Pairing of 27 active protons in the orbits above ²⁰⁸Pb: quasi-spin bounds

Above a frozen core, the model keeps three levels (h9/2, f7/2, i13/2) at ε = 0, 0.9, 1.6 MeV, with room for 5, 4, 7 time-reversed pairs. Of the 27 protons, one in h9/2 stays unpaired (seniority 1), and its fixed energy 0 is left out. With p_j pairs in level j, and S₊ = Σ S_j₊ creating a pair in any state,
H = 1.8 p₂ + 3.2 p₃ − G S₊S₋, G = 0.1 MeV.
Bound the lowest energy E in this sector.

Bounds are rounded outwards (lower ones down, upper ones up), and the terms that go into them to the safe side. Gaps come from the printed numbers, unless stated otherwise.

Blocking leaves Ω = 4, 4, 7 places for 13 pairs. The levels are quasi-spins 2, 2, 7/2, with S_j₊S_j₋ = p_j(Ω_j − p_j + 1). The Fermi sea p = (4, 4, 5) gives E ≤ 23.2 − 0.1·(4·1 + 4·1 + 5·3) = 20.9. The total quasi-spin is ≤ 15/2, so its Casimir gives S₊S₋ ≤ 13·3 = 39 and E ≥ 23.2 − 0.1·39 = 19.3. The state φ that attains 39 fills each level to 13/15, and has energy (13/15)·29.6 − 3.9 ≤ 21.754.

Schur complement. The state φ draws 13 of 15 places without replacement, so its energy variance is (13·2/14)·[84.64/15 − (29.6/15)²] ≤ 3.2475. Orthogonal to φ the quasi-spin is ≤ 13/2, so S₊S₋ ≤ 12·2 and H ≥ 23.2 − 0.1·24 = 20.8. With φ's energy rounded down, the lower root of (21.7533 − E)(20.8 − E) = 3.2475 gives E ≥ 19.412.

Hole pairs as bosons. The full levels have Σ 2ε_jΩ_j = 29.6, and S₊S₋ = S₋S₊ + 11. Since Ω_j − p_j ≥ S_j₋S_j₊/Ω_j, Cauchy–Schwarz shows that each of the 2 missing pairs takes away at most z, for any z > 3.2 with G Σ Ω_j/(z − 2ε_j) ≤ 1. At z = 4.154 that sum is 0.1·(4/4.154 + 4/2.354 + 7/0.954) < 1, so E ≥ 29.6 − 1.1 − 2·4.154 ≥ 20.192.

Barta. No off-diagonal element of H is positive, so E is at least the least local energy Hψ/ψ of any ψ > 0. With the amplitude Π x_j^p_j on each placement of the 13 pairs, Hψ/ψ = Σ 2ε_j p_j − G[13 + (Σ p_j/x_j)(Σ (Ω_j − p_j) x_j)]. For x = 1, 0.567, 0.23, the five lowest of the 6 fillings p and the highest are
(4, 4, 5): 23.2 − 0.1·(13 + 32.79381·0.46) ≥ 20.3914
(4, 2, 7): 26 − 0.1·(13 + 37.96212·1.134) ≥ 20.3950
(2, 4, 7): 29.6 − 0.1·(13 + 39.48946·2) ≥ 20.4021
(3, 3, 7): 27.8 − 0.1·(13 + 38.72579·1.567) ≥ 20.4316
(4, 3, 6): 24.6 − 0.1·(13 + 35.37797·0.797) ≥ 20.4803
(3, 4, 6): 26.4 − 0.1·(13 + 36.14164·1.23) ≥ 20.6545
So E ≥ 20.3914.

Cauchy–Schwarz. Here the hole ordering S₊S₋ = S₋S₊ + 11 does better. With weights w = 0.1024, 0.1899, 0.7077 of sum 1, S₋S₊ ≤ Σ S_j₋S_j₊/w_j, so H ≥ Σ f_j(p_j) − 1.1 with convex f_j:
f₁ = −(0.1/0.1024)(p + 1)(4 − p), increments −1.953, 0, 1.953, 3.906
f₂ = 1.8 p − (0.1/0.1899)(p + 1)(4 − p), increments 0.747, 1.800, 2.853, 3.906
f₃ = 3.2 p − (0.1/0.7077)(p + 1)(7 − p), increments 2.493, 2.776, 3.059, 3.341, 3.624, 3.907, 4.189
The 13 smallest increments end at 3.906 (next: 3.907) and give p = (4, 4, 5), so E ≥ 0 + 7.2 + 14.3043 − 1.1 ≥ 20.4043.

The projected BCS state (S₁₊ + 0.55 S₂₊ + 0.21 S₃₊)¹³|blocked⟩/13! has a squared norm of about 3.71×10⁻⁸, the t¹³ coefficient of (1 + t)⁴ (1 + 0.3025 t)⁴ (1 + 0.0441 t)⁷. It has ⟨p⟩ ≈ 3.95, 3.83, 5.22 and, from unrounded values, Σ 2ε_j⟨p_j⟩ ≤ 23.598025 and ⟨S₊S₋⟩ ≥ 31.782262, so E ≤ 23.598025 − 0.1·31.782262 ≤ 20.41980. Barta's least and greatest local energies Hψ/ψ for a converged ψ > 0 (6 components, 6 ms) give 20.41948 ≤ E ≤ 20.41949, with ⟨p⟩ ≈ 3.95, 3.83, 5.23. That upper bound is a gain of 0.48051 MeV on the sea, of which this projected state misses 0.065%.

The column G = 0.1 gives the gap from each lower bound above to 20.41949, as a share of that gain. The other two use their own gains, and retuned, unrounded bounds.
method | G = 0.025 | G = 0.1 | G = 0.4 | time
Casimir | 1173% | 233% | 44% | <1 ms
Schur | 3293% | 210% | 6.1% | <1 ms
bosons | 172% | 47% | 19% | 20 ms
Barta | 13% | 5.8% | 0.62% | 10 ms
Cauchy–Schwarz | 0.19% | 3.2% | 13% | 20 ms